A lower bound worked in full for BeCCH with C2–H at 2.2 Å, (3e, 3o)

The model geometry is linear, with these bond lengths in Å: Be–C1 1.65; C1–C2 1.22; C2–H 1.08. From there C2–H is set to 2.2 Å, the pieces moving rigidly. H is the Coulomb Hamiltonian of 3 electrons in the 3 natural orbitals of a ²A₁ CASSCF/cc-pVDZ solution, with 7 inner orbitals (5 a₁, 1 b₁, 1 b₂) kept full.

Orbitals (C2v labels; main atomic weights):
1 (a₁): σ(C2–H); H 1s 45%, C2 2p 36%
2 (a₁): σ on Be; Be 2s 69%, Be 2p 25%
3 (a₁): σ*(C2–H); H 1s 54%, C2 2p 26%

With E_pq = Σ_σ a†_pσ a_qσ, and leaving out the constant energy of the nuclei and inner orbitals, H = Σ h_pq E_pq + ½ Σ (pq|rs)(E_pq E_rs − δ_qr E_ps). The integrals below, rounded to whole millihartrees (mEh), define this finite model, whose lower bounds say nothing about the continuum. Those not related to them by permutation symmetry are zero.
h₁₁ = −1027, h₂₂ = −552, h₃₃ = −867, h₁₂ = 2, h₁₃ = −65, h₂₃ = −19
(11|11) = 463, (22|22) = 408, (33|33) = 496, (11|22) = 115, (11|33) = 470, (22|33) = 114
(12|12) = 1, (13|13) = 188, (23|23) = 1
(11|12) = −9, (11|13) = 23, (11|23) = 14, (12|13) = 7, (12|22) = 8, (12|23) = −1, (12|33) = −10, (13|22) = 21, (13|23) = −6, (13|33) = −2, (22|23) = −13, (23|33) = 16

Enclose its lowest doublet energy E by a trial state and a certificate short enough to check.

Energy bounds are rounded outwards (lower ones down, upper ones up), and floors on eigenvalues and the certificate's constant are rounded down. Gaps come from the printed energies.

The determinant Φ with occupations |210⟩ has E₀ = 2h₁₁ + h₂₂ + (11|11) + 2(11|22) − (12|12) = −1914. These orthogonal functions have its spin:
E₃₁²Φ/2, with coupling to Φ (13|13) = 188, lies −2h₁₁ + 2h₃₃ − (11|11) + (33|33) − 2(11|22) + 2(22|33) + (12|12) − (23|23) = 351 above it
On Φ and these, H − E₀ has the lower triangle [0; 188, 351]. The coefficients 1, −0.43 give E ≤ −1914 − 96.7801/1.1849 ≤ −1995.67. Full CI, which is numerically exact, gives E ≤ −1996.239, so the correlation energy E₀ − E is 82.239 mEh.

On 3 electrons, H is a sum over pairs of K = (h + h′)/2 + v, where h and h′ act on the pair's two electrons and v is their repulsion. A doublet has on average 1.5 singlet and 1.5 triplet pairs. Each costs at least K's lowest eigenvalue for its spin (the D condition). The normalized pair 11 has 2×(−1027)/2 + 463 = −564.0, and 12 has (−1027 − 552)/2 + 115 ± 1. Here are K's blocks, as rounded lower triangles, each with a floor on its eigenvalues that was proved by exact elimination.
Singlet 11, 12, 13, 22, 23, 33: [−564.0; −11.3, −673.5; −13.4, 11.5, −289.0; 1.0, 12.7, −1.4, −144.0; 9.9, −12.5, −15.0, −31.8, −594.5; 188.0, −8.5, −48.8, 1.0, 9.2, −371.0] ≥ −683.1
Triplet 12, 13, 23: [−675.5; −2.5, −665.0; 10.5, −3.0, −596.5] ≥ −677.3
So E ≥ −1.5×683.1 − 1.5×677.3 = −2040.6, a gap of 54% of the correlation energy.

Holes give the Q condition. The full shell has the Fock elements F₁₁ = −1027 + 463 + 2×115 − 1 + 2×470 − 188 = 417, F₂₂ = −552 + 408 + 2×115 − 1 + 2×114 − 1 = 312, F₃₃ = −867 + 496 + 2×470 − 188 + 2×114 − 1 = 608, F₁₂ = −13, F₁₃ = −1 and F₂₃ = 5, and the energy tr(h + F) = −1109. Its 3 holes have −F for h and the same repulsion, and form 1.5 singlet and 1.5 triplet pairs.
Singlet 11, 12, 13, 22, 23, 33: [46.0; −3.5, −248.5; 33.2, 18.5, 145.5; 1.0, 20.5, −1.4, 96.0; 9.9, 20.5, −9.5, −21.9, −345.0; 188.0, −8.5, −2.1, 1.0, 19.1, −112.0] ≥ −352.9
Triplet 12, 13, 23: [−250.5; 4.5, −230.5; −22.5, 2.5, −347.0] ≥ −352.1
So E ≥ −1109 − 1.5×352.9 − 1.5×352.1 = −2166.5, a gap of 207%.

Subtracting squares first does better. Let γ_pq = ⟨E_pq⟩ and Γ_pq,rs = Σ_στ ⟨a†_pσ a†_qτ a_sτ a_rσ⟩ = Γ_qp,sr = Γ_rs,pq in a real state, so that ⟨H⟩ = Σ h_pq γ_pq + ½ Σ (pr|qs) Γ_pq,rs. ‖B‖² is ⟨B†B⟩ summed over any spin components, P†_pq = a†_p↑a†_q↓ + a†_q↑a†_p↓ (one term if p = q), and σ_pq = a†_p σ a_q with Pauli's matrices.
s₁ = ‖P†₁₁ + 0.44P†₃₃ + 0.02P†₂₃‖² = 1.1944 − γ₁₁ − 0.0004γ₂₂ − 0.194γ₃₃ − 0.0176γ₂₃ + 0.5Γ₁₁,₁₁ + 0.0004Γ₂₃,₂₃ + 0.0004Γ₂₃,₃₂ + 0.0968Γ₃₃,₃₃ + 0.04Γ₁₁,₂₃ + 0.44Γ₁₁,₃₃ + 0.0176Γ₂₃,₃₃
s₂ = ‖σ₁₁ − 0.63σ₁₃ + 0.27σ₃₁‖² = 3.2187γ₁₁ + 1.1907γ₃₃ − 3.78γ₁₃ − 3Γ₁₁,₁₁ − 0.9396Γ₁₃,₁₃ − 0.4698Γ₁₃,₃₁ + 2.16Γ₁₁,₁₃ + 1.0206Γ₁₁,₃₃
s₃ = ‖P†₂₂ + 0.25P†₁₂‖² = 1.125 − 0.0625γ₁₁ − 1.0625γ₂₂ − 0.5γ₁₂ + 0.0625Γ₁₂,₁₂ + 0.0625Γ₁₂,₂₁ + 0.5Γ₂₂,₂₂ + 0.5Γ₁₂,₂₂

In ⟨H⟩ − 221s₁ − 11.6s₂ − 42.6s₃, these coefficients change:
constant: −1.1944×221 − 1.125×42.6 ≥ −311.89
γ₁₁: −1027 + 221 − 3.2187×11.6 + 0.0625×42.6 ≈ −840.67
γ₂₂: −552 + 0.0004×221 + 1.0625×42.6 ≈ −506.65
γ₃₃: −867 + 0.194×221 − 1.1907×11.6 ≈ −837.94
γ₁₂: 4 + 0.5×42.6 = 25.3
γ₁₃: −130 + 3.78×11.6 ≈ −86.15
γ₂₃: −38 + 0.0176×221 ≈ −34.11
Γ₁₁,₁₁: 231.5 − 0.5×221 + 3×11.6 = 155.8
Γ₁₂,₁₂: 115 − 0.0625×42.6 ≈ 112.34
Γ₁₂,₂₁: 1 − 0.0625×42.6 ≈ −1.66
Γ₁₃,₁₃: 470 + 0.9396×11.6 ≈ 480.9
Γ₁₃,₃₁: 188 + 0.4698×11.6 ≈ 193.45
Γ₂₂,₂₂: 204 − 0.5×42.6 = 182.7
Γ₂₃,₂₃: 114 − 0.0004×221 ≈ 113.91
Γ₂₃,₃₂: 1 − 0.0004×221 ≈ 0.91
Γ₃₃,₃₃: 248 − 0.0968×221 ≈ 226.61
Γ₁₁,₁₃: 46 − 2.16×11.6 ≈ 20.94
Γ₁₁,₂₃: 14 − 0.04×221 = 5.16
Γ₁₁,₃₃: 188 − 0.44×221 − 1.0206×11.6 ≈ 78.92
Γ₁₂,₂₂: 16 − 0.5×42.6 = −5.3
Γ₂₃,₃₃: 32 − 0.0176×221 ≈ 28.11
Sharing each, unrounded, among its equal moments gives new integrals, and a new K.
Singlet 11, 12, 13, 22, 23, 33: [−529.07; −3.78, −562.99; −15.65, 12.47, −164.96; 1.00, 5.20, −1.41, −141.25; 3.65, −1.54, −9.68, −30.44, −557.47; 78.92, −8.49, −33.29, 1.00, 7.82, −384.72] ≥ −563.87
Triplet 12, 13, 23: [−559.66; −1.53, −551.86; −0.46, 2.33, −559.29] ≥ −559.98
So E ≥ −311.89 − 1.5×563.87 − 1.5×559.98 ≥ −1997.67, a gap of 1.7%, and with the short trial state −1997.67 ≤ E ≤ −1995.67.

What each square buys, with the weights optimized afresh each time:
square | E ≥ with those up to it | E ≥ with all but it
s₁ | −2024.5 | −2039.0
s₂ | −2012.4 | −2024.5
s₃ | −1997.7 | −2012.4

A semidefinite program over all squares of aa, a†a† and a†a (DQG) certifies −1996.286 (a gap of 0.057%, in 0.04 s). Adding T1 and T2′, the sums of two squares of cubic operators whose three-electron terms cancel, gives −1996.240 (exact but for rounding).